Random springs in a harmonic edge-centred triangular lattice: the zero-point energy

Atoms of mass 1 on the infinite edge-centred triangular lattice (a B site divides each bond of a triangular lattice of A sites) have one displacement x each. An A site (1/4 of all) has 6 neighbours, and a B site has 2 neighbours. A bond costs ½K(x_i − x_j)², with K = 1. Independently, with probability 1/3, each bond has its stiffness multiplied by 4.
Bound the quantum ground-state energy per atom, e, with ħ = 1.

Bounds and ranges, including those in percent, are rounded outwards (lower ends down, upper ends up). Gaps and other percentages come from the printed bounds.

Let ξ = 1 or 4 be the factor on a bond's stiffness, so that ξ_k = ⟨ξᵏ⟩ = 2, 6, 22, 86, 342. With D the force-constant matrix in mass-weighted coordinates, e = ½ tr √D per atom. This is 0.79915 to 0.79918 if every ξ = 1, and 1.59831 to 1.59835 if every ξ = 4. It is jointly concave in the ξ's and, as a trace norm, jointly convex in their square roots. By Jensen's inequality, the uniform crystal with ξ = 2 gives e ≤ 1.1303, and that with ξ = 16/9 = ⟨√ξ⟩² gives e ≥ 1.0655. The latter is also the energy of two pure domains, up to rounding.

At most μ₀ = 1 mode per atom can have ω > 0. The moments μ_k = tr Dᵏ per atom are sums over closed walks on the springs. Staying on one has the weight K(1/m_i + 1/m_j), and stepping to another at the same atom ±K/m. Using one bond j times brings a factor ξ_j:
μ₁ = 3ξ₁ = 6
μ₂ = 6ξ₂ + 9ξ₁² = 72
μ₃ = 12ξ₃ + 54ξ₁ξ₂ + 30ξ₁³ = 1152
μ₄ = 24ξ₄ + 144ξ₁ξ₃ + 81ξ₂² + 330ξ₁²ξ₂ + 90ξ₁⁴ = 20676
μ₅ = 48ξ₅ + 360ξ₁ξ₄ + 450ξ₂ξ₃ + 1050ξ₁²ξ₃ + 1200ξ₁ξ₂² + 1500ξ₁³ξ₂ + 180ξ₁⁵ = 394296

Now 2e sums ω over the modes, and μ_k sums ω²ᵏ. By Hölder's inequality, e ≤ ½√(μ₀μ₁) ≤ 1.2248 and e ≥ ½√(μ₁³/μ₂) ≥ 0.8660. Polynomials that are nonnegative for ω ≥ 0 and have no odd power beyond ω, summed over the modes, do better:
(ω − 1.5)²(ω − 4)²(ω² + 11ω + 36.25) = ω⁶ − 42.5ω⁴ + 841.5625ω² − 1996.5ω + 1305 ≥ 0, so 3993e ≤ 1305μ₀ + 841.5625μ₁ − 42.5μ₂ + μ₃, or e ≤ 1.1136.
ω(ω − 3)²(ω − 4)²(61ω³ + 854ω² + 4309ω + 8232) = 61ω⁸ − 3194ω⁶ + 64621ω⁴ − 762480ω² + 1185408ω ≥ 0, so 2370816e ≥ 762480μ₁ − 64621μ₂ + 3194μ₃ − 61μ₄, or e ≥ 0.9871.

Such polynomials with n double roots need the moments up to μ_2n, and the best roots are Gauss nodes. The moments are exact, from an expansion in the fluctuations of ξ with the listed number of terms.
n | μ_2n/μ_(2n−1) | terms | e ≥ | e ≤ | gap/upper bound | seconds from n − 1 to n
2 | 17.9 | 202 | 1.013 | 1.111 | 8.8% | 0.003
3 | 19.9 | 1286 | 1.055 | 1.098 | 3.9% | 0.008
4 | 21.2 | 8023 | 1.0710 | 1.0924 | 2.0% | 0.03
5 | 22.2 | 48809 | 1.0793 | 1.0907 | 1.0% | 0.2
6 | 23.1 | 290924 | 1.0824 | 1.0898 | 0.68% | 1
7 | 23.9 | 1717692 | 1.0840 | 1.0892 | 0.48% | 7
In all, 1.0840 ≤ e ≤ 1.0892.

The random mixture lies 1.7% to 2.3% above two pure domains. At other probabilities, with n = 6:
probability | μ₁ | μ₂ | e ≥ | e ≤ | excess over domains
0.1 | 3.9 | 30.21 | 0.8825 | 0.8894 | 0.3% to 1.2%
0.25 | 5.25 | 56.0625 | 1.0119 | 1.0196 | 1.2% to 2.1%
0.5 | 7.5 | 107.25 | 1.2194 | 1.2260 | 1.7% to 2.3%
0.75 | 9.75 | 168.5625 | 1.4144 | 1.4193 | 1.1% to 1.5%
0.9 | 11.1 | 210.21 | 1.5252 | 1.5288 | 0.4% to 0.7%